Ground-space overlaps and the gap of a 5-state chain with a matrix-product ground state

On an infinite chain with the states |0⟩, |1⟩, |2⟩, |3⟩, |4⟩, Ω has amplitudes ⋯A(s₁)A(s₂)⋯, where
A(0) = [[1,0,0], [0,2,0], [0,0,−1]]
A(1) = [[0,0,1], [−2,0,0], [0,1,0]]
A(2) = [[2,0,0], [0,−2,0], [0,0,2]]
A(3) = [[0,0,2], [1,0,0], [0,1,0]]
A(4) = [[0,1,0], [0,0,−1], [−1,0,0]]
In H = Σhᵢ, each h projects 2 adjacent sites on the kernel of their density matrix in Ω. Bound the bulk gap Δ.

All bounds are rounded outwards (lower ones down, upper ones up). Percentages come from the printed bounds.

The entries of A(s₁)A(s₂) give the 2-site states that occur in Ω:
(1,1): |00⟩ + 2|02⟩ − |14⟩ + 2|20⟩ + 4|22⟩ − 2|34⟩ − 2|41⟩ + |43⟩
(1,2): |04⟩ + |11⟩ + |13⟩ + 2|24⟩ + 2|31⟩ + 2|33⟩ + 2|40⟩ − 2|42⟩
(1,3): |01⟩ + 2|03⟩ − |10⟩ + 2|12⟩ + 2|21⟩ + 4|23⟩ − 2|30⟩ + 4|32⟩ − |44⟩
(2,1): −4|01⟩ + 2|03⟩ − 2|10⟩ − 4|12⟩ + 4|21⟩ − 2|23⟩ + |30⟩ + 2|32⟩ + |44⟩
(2,2): 4|00⟩ − 4|02⟩ − 2|14⟩ − 4|20⟩ + 4|22⟩ + |34⟩ − |41⟩ − |43⟩
(2,3): −2|04⟩ − 2|11⟩ − 4|13⟩ + 2|24⟩ + |31⟩ + 2|33⟩ + |40⟩ − 2|42⟩
(3,1): |04⟩ − 2|11⟩ + |13⟩ − 2|24⟩ − 2|31⟩ + |33⟩ − |40⟩ − 2|42⟩
(3,2): −|01⟩ − |03⟩ + 2|10⟩ − 2|12⟩ + 2|21⟩ + 2|23⟩ + 2|30⟩ − 2|32⟩ − |44⟩
(3,3): |00⟩ − 2|02⟩ − |14⟩ − 2|20⟩ + 4|22⟩ − |34⟩ − |41⟩ − 2|43⟩
They span 9 of 25 dimensions. Products of length 2 span all 3×3 matrices and 3 sites have exactly 9 zero-energy states. So on any longer stretch those differ only by their end indices, and Ω is the infinite chain's only one.

Lower bounds. Let εₘ be the least nonzero level of m consecutive terms with open ends. Terms more than 1 apart commute, so their products are ≥ 0, and ‖h‖ ≤ 1. Squaring the block and adding its translates, as Knabe did, then gives Δ ≥ (mεₘ − 1)/(m − 1), which no length below makes positive. A semidefinite program also finds a γ for which H² − γH splits into positive m-term pieces and positive distant products, so Δ ≥ γ.
m | largest matrix | εₘ ≥ | unknowns in the program | γ | seconds
2 | 42 | 0.0941 | 51 | fails (≈ −0.49) | 0.07
3 | 209 | 0.1142 | 2301 | 0.00662 | 7

The transfer map E(X) = ΣA(s)XA(s)ᵀ is [[5,1,5], [5,8,1], [1,2,5]] on X₁₁,X₂₂,X₃₃ and [[−2,−1,0], [−1,−6,1], [−1,3,3]] on X₁₂,X₂₃,X₃₁ (likewise transposed). From (x − 11)(x² − 7x + 16)(x³ + 5x² − 16x − 40)² = 0 its top eigenvalue is λ = 11, with left eigenvector L = diag(1, 1, 1) and right R = diag(16, 31, 13). The next in modulus is −6.51, so the correlation length is 1.91.

Inner products of n-site ground states are entries of Eⁿ, here block by block:
E²: [[35,23,51], [66,71,38], [20,27,32]]; [[5,8,−1], [7,40,−3], [−4,−8,12]]
E³: [[341,321,453], [723,710,591], [267,300,287]]; [[−17,−56,5], [−51,−256,31], [4,88,28]]
They fix δ = ‖G_XY G_YZ − G_XYZ‖, where G projects on the zero-energy states of adjacent stretches X, Y, Z. Following Fannes, Nachtergaele and Werner, cover the chain by blocks XY of m terms, s = |X| = |Z| sites apart. Each is at least εₘ(1 − G), and those projectors add up to an operator with gap at least 1 − 2δ. Averaging over the s placements gives Δ ≥ (s/m)εₘ(1 − 2δ):
2+1+2 sites: δ ≤ 0.763, no bound
2+2+2 sites: δ ≤ 0.432, Δ ≥ (2/3)·0.1142·0.136 ≥ 0.0103
Nachtergaele's martingale method instead sorts an excitation by the leftmost site Z at which it leaves the ground space. If YZ has n sites and m terms, X is infinite and δ√n < 1, then Δ ≥ εₘ(1 − δ√n)²/m:
∞+2+1 sites: δ ≤ 0.383, δ√3 ≤ 0.664, Δ ≥ 0.0941·0.336²/2 ≥ 0.00531
∞+3+1 sites: δ ≤ 0.23, δ√4 ≤ 0.46, Δ ≥ 0.1142·0.54²/3 ≥ 0.0111

One site has density matrix [[153,0,−118,0,0], [0,108,0,25,0], [−118,0,240,0,0], [0,25,0,99,0], [0,0,0,0,60]]/660. A single mode Σₓe^(ikx)(Oₓ − ⟨O⟩)Ω is orthogonal to Ω, so Δ is at most its energy f/S, where f and S are the Fourier sums over all x of ⟨O₀†HOₓ⟩ and of the connected Cₓ = ⟨O₀†Oₓ⟩. Cₓ and S come from unrounded values. The 9 best distinct bounds from the |s⟩⟨t|, with k the best multiple of π/2 or π/3 for each O:
O | ⟨O⟩ | C₀, C₁, C₂ | f | k | S | Δ ≤
|0⟩⟨1| | 0 | 9/55, 53/7260, 0.00656 | 0.20206 + 0.055578 cos k | π | 0.18782 | 0.780
|0⟩⟨2| | −59/330 | 0.332, 0.0523, 0.0173 | 0.437 − 0.0369 cos k | 0 | 0.478 | 0.838
|1⟩⟨0| | 0 | 51/220, 53/7260, 0.00656 | 0.2644 + 0.1009 cos k | π | 0.2560 | 0.639
|1⟩⟨2| | 0 | 4/11, −82/1815, 133/6655 | 0.4189 + 0.02971 cos k | π | 0.5343 | 0.729
|2⟩⟨0| | −59/330 | 0.200, 0.0523, 0.0173 | 0.211 + 0.00541 cos k | 0 | 0.346 | 0.626
|2⟩⟨1| | 0 | 9/55, −82/1815, 133/6655 | 0.134 − 0.0271 cos k | π | 0.334 | 0.483
|2⟩⟨3| | 0 | 3/20, 1/363, 9/1331 | 0.1263 + 0.001478 cos k | 0 | 323/1892 | 0.749
|2⟩⟨4| | 0 | 1/11, −28/1815, 0.0112 | 0.08072 − 0.006309 cos k | π | 0.1672 | 0.521
|3⟩⟨0| | 0 | 51/220, −41/3630, 41/7986 | 0.24934 + 0.026518 cos k | π | 0.28200 | 0.791
Optimizing a plane wave of one tensor that replaces the A's on 1, 2, 3 sites (36, 180, 900 parameters, 7 s) gives Δ ≤ 0.0697, 0.0609, 0.0594 at k = π.

So 0.0111 ≤ Δ ≤ 0.0594, a width of 81% of the upper bound. Overlapping blocks reach 17% of the upper bound, and the martingale method 19%.